He in a trap, lowest ³Pᵉ state: a lower bound from the local energy, built term by term

Electrons 1 and 2 move around a fixed nucleus of charge 2. Their distances from it are a and b, and from each other u, and ∇ acts on the coordinates of both. A harmonic trap of frequency 0.1 pulls both towards the nucleus. E is the lowest level with orbital angular momentum 1 and even parity. In atomic units
  H = −∇²/2 + V, with V = −2/a − 2/b + 1/u + a²/200 + b²/200.
A large variational calculation gives E ≈ −0.612745 (computed). The task is to prove a lower bound without a basis set.

Use Hylleraas's coordinates s = a + b, t = a − b and u. Let p = ab, and let c = (a² + b² − u²)/(2ab) be the cosine of the angle at the nucleus. So V = 1/u − 2s/p + s²/400 + t²/400, and the configurations are |t| ≤ u ≤ s. The Cartesian coordinates x₁, y₁, x₂, y₂ are measured from the nucleus. The lowest state with angular momentum 0 about the z axis is unique and has no nodes beyond those that its symmetry forces, so it is χ times a function of s, t and u that is even in t, where χ = x₁y₂ − y₁x₂. As ∇²χ = 0, ∇²(χf) = χΔf, where Δf = ∇²f + 2∇χ·∇f/χ. Then
  |∇s|² = 2, |∇t|² = 2, |∇u|² = 2, ∇s·∇t = 0, ∇s·∇u = s(1 − c)/u, ∇t·∇u = t(1 + c)/u, Δs = 4s/p, Δt = −4t/p, Δu = 8/u.

The local energy of φ = χ exp(−S) is
  W = Hφ/φ = V + ΔS/2 − |∇S|²/2.
For any state ψ of this form, integration by parts gives ⟨ψ|H − W|ψ⟩ = ∫|∇ψ − ψ∇φ/φ|²/2 ≥ 0, so E ≥ inf W (Barta's inequality). Here S must be finite inside the region. It may have cusps, but no kink across a surface, which would add a delta function to W. W is concave in the coefficients of S, so optimizing them is a convex problem with one constraint for each configuration, and only a few constraints are active. Adding a multiple of f to S changes W at the rate Δf/2 − ∇S·∇f. It can raise the best bound by at most its coefficient times the sum of these rates, weighted by the active constraints' Lagrange multipliers. Limits are for ε → 0⁺. Where W diverges, the constraint is that its leading coefficient is not negative, and the rates are those of that coefficient. The rates use the printed coefficients. Multipliers and optimized values are only computed. The multipliers add up to 1, apart from those where W diverges, and negligible ones are left out. “Proved” means that W ≥ the bound, with its denominators cleared, was verified rigorously for all configurations by Bernstein subdivision. Proved bounds are rounded down, and the gaps and their percentages come from the bounds and E as printed.

Start with S = αs + βu + γ(a² + b²), for which
  W = (4β + 1)/u + 10γ − β² + 2(α − 1)s/p + s²/400 + t²/400 − (α + γa + γb)² − (γa − γb)² − βs(1 − c)(α + γa + γb)/u − βt(1 + c)(γa − γb)/u.
With γ = −0.008, β = −0.07 and α = 1.04, E ≥ −0.675 is proved, which leaves a gap of 0.062 to the computed E.
At the optimum, the active constraints are:
  (1) s = 5.1, t = 0, u = 5 (157° apart as seen from the nucleus): multiplier 0.56
  (2) s = 5.61, t = 3.57, u = 3.57 (in line on the same side of the nucleus): multiplier 0.44
Constraint (1) lies on t = 0, where
  W = −β²(s² − u²)/s² + 8(α − 1)/s + (4β + 1)/u + 10γ + s²/400 − (α + βu/s + γs)².

Each new term comes from a scan of simple ones, with constants sized from the variational wave function. Every candidate in turn is added, with all the coefficients roughly optimized, and one is picked by how much of the gap it closes, with a penalty for a long Δf. The other candidates shown are sampled afterwards, favouring those that gain, but leaving out any that beat it or nearly tie. Pairs of the candidates shown are tried too, though some may be skipped. A pair is kept only if it looks clearly better than those tried that include the term picked and have no tiny coefficient. The search also tries dropping a term that it added earlier, or changing any constant in it. These tries are reported only when they are adopted.

Round 1. About 100 candidates are tried for a term δf, including these:
  f = ln(50 + u²), Δf = 20/(50 + u²) − 8u²/(50 + u²)².
  f = t²/u, Δf = −4t²(2 + c)/u³ + 4/u − 8t²/(up).
  f = t²u/s², Δf = 8t²(1 + c)/(s²u) + 4u/s² + 12t²u/s⁴ − 16t²u/(s²p).
  f = ln(10 + s² + t²), Δf = 16(25 + 2s² + 2t²)/(10 + s² + t²)².
  f = ln(10 + s²), Δf = 4/(10 + s²) + 8s²/(p(10 + s²)) − 8s²/(10 + s²)².
With all the coefficients optimized again:
  f | rates at (1), (2) | weighted sum | best δ | bound
  ln(50 + u²) | −0.127, 0.169 | 0.0032 | no gain (meaning under about 1% of what is left to gain)
  t²/u | 0.4, −4.0 | −1.5 | −0.039 | −0.636
  t²u/s² | 0.38, 0.20 | 0.30 | 0.017 | −0.669
  ln(10 + s² + t²) | −0.052, −0.077 | −0.063 | −0.33 | −0.656
  ln(10 + s²) | −0.11, 0.085 | −0.024 | −1.2 | −0.650
Keep t²/u, so that S = αs + βu + γ(a² + b²) + δt²/u.
With δ = −0.04, γ = 0.01, β = −0.1 and α = 0.935, E ≥ −0.637 is proved, which leaves a gap of 0.024.
At the optimum, the active constraints are:
  (1) s = 5.41, t = 2, u = 3.98 (86° apart as seen from the nucleus): multiplier 1
  (2) s = ε, t = 0, u = ε (both at the nucleus, in line on opposite sides of the nucleus): εW → 8α + 4β + 2δ − 7, multiplier 0.021

Round 2. About 100 candidates are tried for a term ηf, including these:
  f = ln(5 + u²), Δf = 20/(5 + u²) − 8u²/(5 + u²)².
  f = t²u/(2 + s)², Δf = 4t²(3 + c)/(u(2 + s)²) + 4u/(2 + s)² − 8t²u/(p(2 + s)²) + 4st²(c − 1)/(u(2 + s)³) − 8st²u/(p(2 + s)³) + 12t²u/(2 + s)⁴.
  f = ln(100 + s² + t²), Δf = 32(125 + s² + t²)/(100 + s² + t²)².
  f = t²/(10 + u)², Δf = 4/(10 + u)² − 8t²/(p(10 + u)²) − 8t²(3 + c)/(u(10 + u)³) + 12t²/(10 + u)⁴.
With all the coefficients optimized again:
  f | rates at (1), (2) | weighted sum | best η | bound
  ln(5 + u²) | −0.075, 0 | −0.075 | −0.21 | −0.6271
  t²u/(2 + s)² | 0.040, 0 | 0.04 | no gain
  ln(100 + s² + t²) | −0.0061, 0 | −0.0061 | −1.0 | −0.6304
  t²/(10 + u)² | −0.0017, 0 | −0.0017 | −0.23 | −0.6356
Keep ln(5 + u²), so that S = αs + βu + γ(a² + b²) + δt²/u + η ln(5 + u²).
With η = −0.2, δ = −0.038, γ = 0.01, β = −0.022 and α = 0.939, E ≥ −0.6275 is proved, which leaves a gap of 0.015.
At the optimum, the active constraints are:
  (1) s = 5.44, t = 2.08, u = 3.6 (72° apart as seen from the nucleus): multiplier 0.71
  (2) s = 6.5, t = 0, u = 6.5 (in line on opposite sides of the nucleus): multiplier 0.22
  (3) s = 1.4, t = 0, u = 1.4 (in line on opposite sides of the nucleus): multiplier 0.07
Constraint (2) lies on s = u, t = 0, where
  W = (8α + 4β + 2δ − 7)/u + 10γ + u²/400 + 10η/(5 + u²) − 4ηu²/(5 + u²)² − (α + β + γu + 2ηu/(5 + u²))².

Round 3. About 100 candidates are tried for a term ζf, including these:
  f = t²/(2 + s)², Δf = 4/(2 + s)² − 8t²/(p(2 + s)²) − 8st²/(p(2 + s)³) + 12t²/(2 + s)⁴.
  f = ln(30 + s²), Δf = 4/(30 + s²) + 8s²/(p(30 + s²)) − 8s²/(30 + s²)².
  f = s², Δf = 4 + 8s²/p.
  f = ln(10 + s²).
With all the coefficients optimized again:
  f | rates at (1), (2), (3) | weighted sum | best ζ | bound
  t²/(2 + s)² | 0.0073, 0.028, 0.17 | 0.023 | 0.055 | −0.6260
  ln(30 + s²) | −0.031, −0.12, 0.41 | −0.020 | −0.31 | −0.6227
  s² | 0.13, −6.1, 13 | −0.34 | no gain
  ln(10 + s²) | −0.0723, −0.179, 1.05 | −0.017 | −0.21 | −0.6249
Keep ln(30 + s²), so that S = αs + βu + γ(a² + b²) + δt²/u + η ln(5 + u²) + ζ ln(30 + s²).
With ζ = −0.3, η = −0.2, δ = −0.045, γ = 0.016, β = −0.026 and α = 0.966, E ≥ −0.623 is proved, which leaves a gap of 0.010.
At the optimum, the active constraints are:
  (1) s = 5.36, t = 2.33, u = 3.81 (77° apart as seen from the nucleus): multiplier 0.59
  (2) s = 2.83, t = 0, u = 2.15 (99° apart as seen from the nucleus): multiplier 0.21
  (3) s = 8, t = 0, u = 7 (122° apart as seen from the nucleus): multiplier 0.2

Round 4. Try other constants in the term ln(5 + u²), written as ln(k + u²):
  k = 1: −0.6217
  k = 2: −0.6212
  k = 10: −0.6275
  k = 30: −0.6238
Keep k = 2, so that S = αs + βu + γ(a² + b²) + δt²/u + η ln(2 + u²) + ζ ln(30 + s²).
With ζ = −0.4, η = −0.13, δ = −0.045, γ = 0.015, β = −0.044 and α = 0.987, E ≥ −0.6216 is proved, which leaves a gap of 0.0089.
At the optimum, the active constraints are:
  (1) s = 5.31, t = 2.46, u = 4.11 (89° apart as seen from the nucleus): multiplier 0.61
  (2) s = 7.4, t = 0, u = 5.7 (101° apart as seen from the nucleus): multiplier 0.23
  (3) s = 2.8, t = 0, u = 1.7 (75° apart as seen from the nucleus): multiplier 0.16

Round 5. About 90 candidates are tried for a term κf, including these:
  f = u²/(2 + s)², Δf = 20/(2 + s)² − 8s(1 − c)/(2 + s)³ − 8su²/(p(2 + s)³) + 12u²/(2 + s)⁴.
  f = u²/s, Δf = 4(4 + c)/s + 4u²/s³ − 4u²/(sp).
  f = ln(100 + s² + t²).
  f = t²/(20 + u²), Δf = 4/(20 + u²) − 8t²/(p(20 + u²)) − 4t²(7 + 2c)/(20 + u²)² + 16t²u²/(20 + u²)³.
  f = t²u/s².
  f = t²/(20 + s)³, Δf = 4/(20 + s)³ − 8t²/(p(20 + s)³) − 12st²/(p(20 + s)⁴) + 24t²/(20 + s)⁵.
With all the coefficients optimized again:
  f | rates at (1), (2), (3) | weighted sum | best κ | bound
  u²/(2 + s)² | 0.00035, −0.020, 0.20 | 0.028 | 0.058 | −0.6199
  u²/s | 0.049, −0.48, 1.8 | 0.21 | 0.0088 | −0.6197
  ln(100 + s² + t²) | −0.0042, −0.064, 0.091 | −0.0027 | −1.1 | −0.6196
  t²/(20 + u²) | −0.060, 0.038, 0.087 | −0.014 | −0.20 | −0.6187
  t²u/s² | −0.13, 0.21, 0.43 | 0.038 | no gain
  t²/(20 + s)³ | −0.000115, 0.0000972, 0.000169 | −0.000021 | −37 | −0.6208
Keep t²/(20 + u²), so that S = αs + βu + γ(a² + b²) + δt²/u + η ln(2 + u²) + ζ ln(30 + s²) + κt²/(20 + u²).
With κ = −0.2, ζ = −0.4, η = −0.13, δ = −0.024, γ = 0.015, β = −0.044 and α = 0.983, E ≥ −0.6189 is proved, which leaves a gap of 0.0062.
At the optimum, the active constraints are:
  (1) s = 7, t = 0, u = 5.3 (98° apart as seen from the nucleus): multiplier 0.42
  (2) s = 5.35, t = 2.18, u = 4.11 (91° apart as seen from the nucleus): multiplier 0.28
  (3) s = 3.34, t = 1.1, u = 2.23 (76° apart as seen from the nucleus): multiplier 0.27
  (4) s = 2.8, t = 0, u = 1.8 (80° apart as seen from the nucleus): multiplier 0.03
  (5) s = 7 + ε, t = 7, u = 7 (electron 2 at the nucleus, in line on the same side of the nucleus): εW → 4α − 8δ + 56ζ/79 − 56κ/69 − 4, multiplier 0.014

Round 6. About 90 candidates are tried for a term νf, including these:
  f = t²u/s².
  f = ln(5 + s − u), Δf = −8/(u(5 + s − u)) + 4s/(p(5 + s − u)) − 4/(5 + s − u)² + 2s(1 − c)/(u(5 + s − u)²).
  f = t⁴/(20 + s)⁴, Δf = 24t²/(20 + s)⁴ − 16t⁴/(p(20 + s)⁴) − 16st⁴/(p(20 + s)⁵) + 40t⁴/(20 + s)⁶.
  f = u²/(2 + s)².
  f = u/(5 + s)², Δf = 8/(u(5 + s)²) − 4s(1 − c)/(u(5 + s)³) − 8su/(p(5 + s)³) + 12u/(5 + s)⁴.
With all the coefficients optimized again:
  f | rates at (1), (2), (3), (4), (5) | weighted sum | best ν | bound
  t²u/s² | 0.22, 0.012, 0.22, 0.46, −16 | −0.055 | no gain
  ln(5 + s − u) | −0.033, −0.0042, −0.034, −0.045, 0.8 | −0.014 | −0.087 | −0.6179
  t⁴/(20 + s)⁴ | 0, 0.000075, 0.000035, 0, −0.013 | −0.00015 | no gain
  u²/(2 + s)² | −0.015, −0.00035, 0.13, 0.17, −0.54 | 0.026 | 0.062 | −0.6177
  u/(5 + s)² | 0.00021, −0.0011, 0.0057, 0.0097, −0.032 | 0.0012 | 1.6 | −0.6172
Keep u/(5 + s)², so that S = αs + βu + γ(a² + b²) + δt²/u + η ln(2 + u²) + ζ ln(30 + s²) + κt²/(20 + u²) + νu/(5 + s)².
With ν = 1.6, κ = −0.2, ζ = −0.36, η = −0.166, δ = −0.022, γ = 0.0138, β = −0.0445 and α = 0.9934, E ≥ −0.6173 is proved, which leaves a gap of 0.0046.

In all, S = 0.9934s − 0.0445u + 0.0138(a² + b²) − 0.022t²/u − 0.166 ln(2 + u²) − 0.36 ln(30 + s²) − 0.2t²/(20 + u²) + 1.6u/(5 + s)²
gives E ≥ −0.6173. The gap is 7.3% of the first one. Optimized, all the terms give −0.6172, and leaving out one that was added earlier would give:
  without t²/u: −0.6237
  without ln(2 + u²): −0.6264
  without ln(30 + s²): −0.6255
  without t²/(20 + u²): −0.6194